Weighted clusters for the spin-1 bilinear-biquadratic model on the bilayer square lattice, J = (−0.4, −1), b = 4

Spins 1 sit on the infinite bilayer square lattice. Its 2D cell has two sites (A1, A2), and A1(1,0) is A1 shifted by (1,0) cells. Each cell's five bonds form two symmetry classes:
class 1, J₁ = −0.4: A1–A1(1,0), A1–A1(0,1), A2–A2(1,0), A2–A2(0,1) (in a layer, making separate nets)
class 2, J₂ = −1: A1–A2 (rungs, making dimers)
H = Σ J [Sᵢ·Sⱼ + b (Sᵢ·Sⱼ)²] counts each bond once, with b = 4 and ħ = 1. Bound the ground-state energy per site, e.

Bounds are rounded outwards (lower ones down, upper ones up), and a tiny safety margin can shift even round values. Gaps and percentages come from the printed numbers.

Let c₁, c₂ be the means of ⟨S·S⟩ over each class and q₁, q₂ those of ⟨(S·S)²⟩ over each class. Then e = −0.8 c₁ − 0.5 c₂ − 3.2 q₁ − 2q₂. One bond has S·S = −2, −1, 1 at total spin 0, 1, 2, with levels −5.6, −1.2, −2 in class 1; −14, −3, −5 in class 2. Term by term, e ≥ −2 × 5.6 − (1/2) × 14 = −18.2000.

Any state bounds e from above. These repeat a unit along the given cell vectors, perhaps with commuting or disjoint gates on top, so that interval arithmetic can evaluate them on the infinite lattice.
optimized unit | repeated by | e ≤
two unentangled spins | (1,0) (0,1) | −10.4 + 10⁻⁶
one 8-site cluster | (2,0) (0,2) | −11.5078
one 8-site cluster joined by two 3-site and one 2-site gate | (2,0) (0,2) | −11.5803

For Anderson's cluster bound, spread one cell's total couplings, −1.6 for c₁, −1 for c₂, −6.4 for q₁ and −4 for q₂, over the matching terms in a cluster, to make an operator W. Averaged over its symmetry copies, ⟨W⟩ = 2e in the ground state, so e ≥ λ/2 for its lowest eigenvalue λ. The weights can be tuned, and other terms added with weights that cancel over equivalent places, since neither changes that average. These are six of 31 clusters tried with tuned weights, each the best trade-off of bound and simplicity in its size range, except V, picked as a weaker contrast:
I, a class-1 bond with one of its eight neighbours: A1, A1(1,0), A2
II, A1 with four of its five neighbours: A1, A1(−1,0), A1(0,1), A1(0,−1), A2
III, A1 with its five neighbours and one further site: A1, A1(−1,0), A1(1,0), A1(0,1), A1(0,−1), A2, A2(−1,0)
IV, a square with four of its twelve neighbours: A1, A2, A2(1,0), A1(1,0), A1(−1,0), A2(−1,0), A1(0,1), A1(0,−1)
V, a class-1 square with four of its twelve neighbours: A1, A1(1,0), A1(1,1), A1(0,1), A2, A2(1,0), A2(0,1), A2(1,1)
VI, a class-2 bond with its eight neighbours: A1, A2, A1(1,0), A1(−1,0), A1(0,1), A1(0,−1), A2(1,0), A2(−1,0), A2(0,1), A2(0,−1)

The table has certified lower bounds on e, with the number of free weights in brackets. The gap is from a row's best bound to the best trial state's energy, relative to 4.6470, that state's depth below the infinite-temperature energy −104/15.
cluster | sites | bonds by class | equal weights | tuned weights | added pair terms | added four-site terms | gap | seconds
I | 3 | 1+1 | −14.4268 | none free | none free | not run | 61% | <0.1
II | 5 | 3+1 | −12.5265 | −12.5265 (2) | −12.5265 (4) | −12.5265 (5) | 20% | 0.2
III | 7 | 5+2 | −12.5153 | −12.2062 (8) | −12.0475 (18) | −12.0432 (35) | 10% | 2
IV | 8 | 6+3 | −12.5959 | −12.1292 (6) | −12.0337 (14) | −12.0315 (33) | 9.7% | 4
V | 8 | 8+4 | −12.5128 | none free | none free | none free | 20% | 0.1
VI | 10 | 8+5 | −12.5638 | −12.0289 (2) | none free | not run | 9.7% | 4
On VI, tuned weights close 54% of the gap from −12.5638 and added pair terms none. The 7 sites of III beat the 8 of V by 0.4696.

Number the sites of VI from 1 to 10. Each row's terms share its weight evenly.
for | terms | equal weight | mean in a ground state of that W | tuned weight
c₁ | 1–3, 1–4, 1–5, 1–6, 2–7, 2–8, 2–9, 2–10 | −1.6 | −0.528 | −1.6
c₂ | 1–2 | −0.2 | −0.660 | −1.9
c₂ | 3–7, 4–8, 5–9, 6–10 | −0.8 | −1.532 | 0.9
q₁ | 1–3, 1–4, 1–5, 1–6, 2–7, 2–8, 2–9, 2–10 | −6.4 | 2.226 | −6.4
q₂ | 1–2 | −0.8 | 2.452 | −4.2
q₂ | 3–7, 4–8, 5–9, 6–10 | −3.2 | 3.476 | 0.2
Equal weights let q₂ be 2.452 on 1–2 but 3.476 on the equivalent 3–7. Tuning gives these two terms the weights −4.2 and 0.050, and both means become 3.236 in a mixture of the tuned W's lowest states. For total Sᶻ = 0, 1, 2, 3, 4, W's lowest levels are −24.0580, −23.7944, −23.7480, −23.3093, −23.1989, and no other sector goes below the least of them. With these rounded weights, interval Cholesky factorization proves W ≥ −24.0580, so e ≥ −12.0290. The table's −12.0289 comes from a separate certificate, with the weights tuned to seven decimals.

The best lower bound is the table's entry for VI with tuned weights, whose certificate isn't printed. So −12.0289 ≤ e ≤ −11.5803, which is 1.1803 to 1.6289 below the unentangled state's −10.4. Diagonalizing 12 sites with periods (2,−2) (1,2) gives an uncertified −11.9389.
uncertified mean | optimum of cluster VI | best trial state | difference × coefficient in e
c₁ | −0.3081 | −0.1553 | −0.1222
c₂ | −1.2899 | −1.4679 | 0.0890
q₁ | 2.0153 | 1.7378 | 0.8880
q₂ | 3.2357 | 3.4387 | −0.4060
The last column adds up to 0.4488, which differs from cluster VI's gap of 0.4486 owing to rounding.

Retuning cluster IV, without added terms, at other values of b gives these bounds, beside its uncertified means:
b | e ≥ | c₁ | c₂ | q₁ | q₂
1 | −2.6001 | 0.21 | 0.21 | 1.79 | 1.79
2 | −5.7010 | −0.26 | −0.87 | 2.18 | 2.86
3 | −8.9014 | −0.26 | −1.09 | 2.11 | 3.07
5 | −15.3700 | −0.29 | −1.26 | 2.04 | 3.22
6 | −18.6195 | −0.30 | −1.31 | 2.03 | 3.26
8 | −25.1329 | −0.33 | −1.37 | 2.01 | 3.31
Used as a trial state at another b, the original ground state has energy e + (−0.8 q₁ − 0.5 q₂)(b − 4), which can't be below that row's bound. Since e ≤ −11.5803, b = 8 gives 0.8 q₁ + 0.5 q₂ ≤ (−25.1329 + 11.5803)/(−4) ≤ 3.389 and b = 1 gives 0.8 q₁ + 0.5 q₂ ≥ (−2.6001 + 11.5803)/3 ≥ 2.993.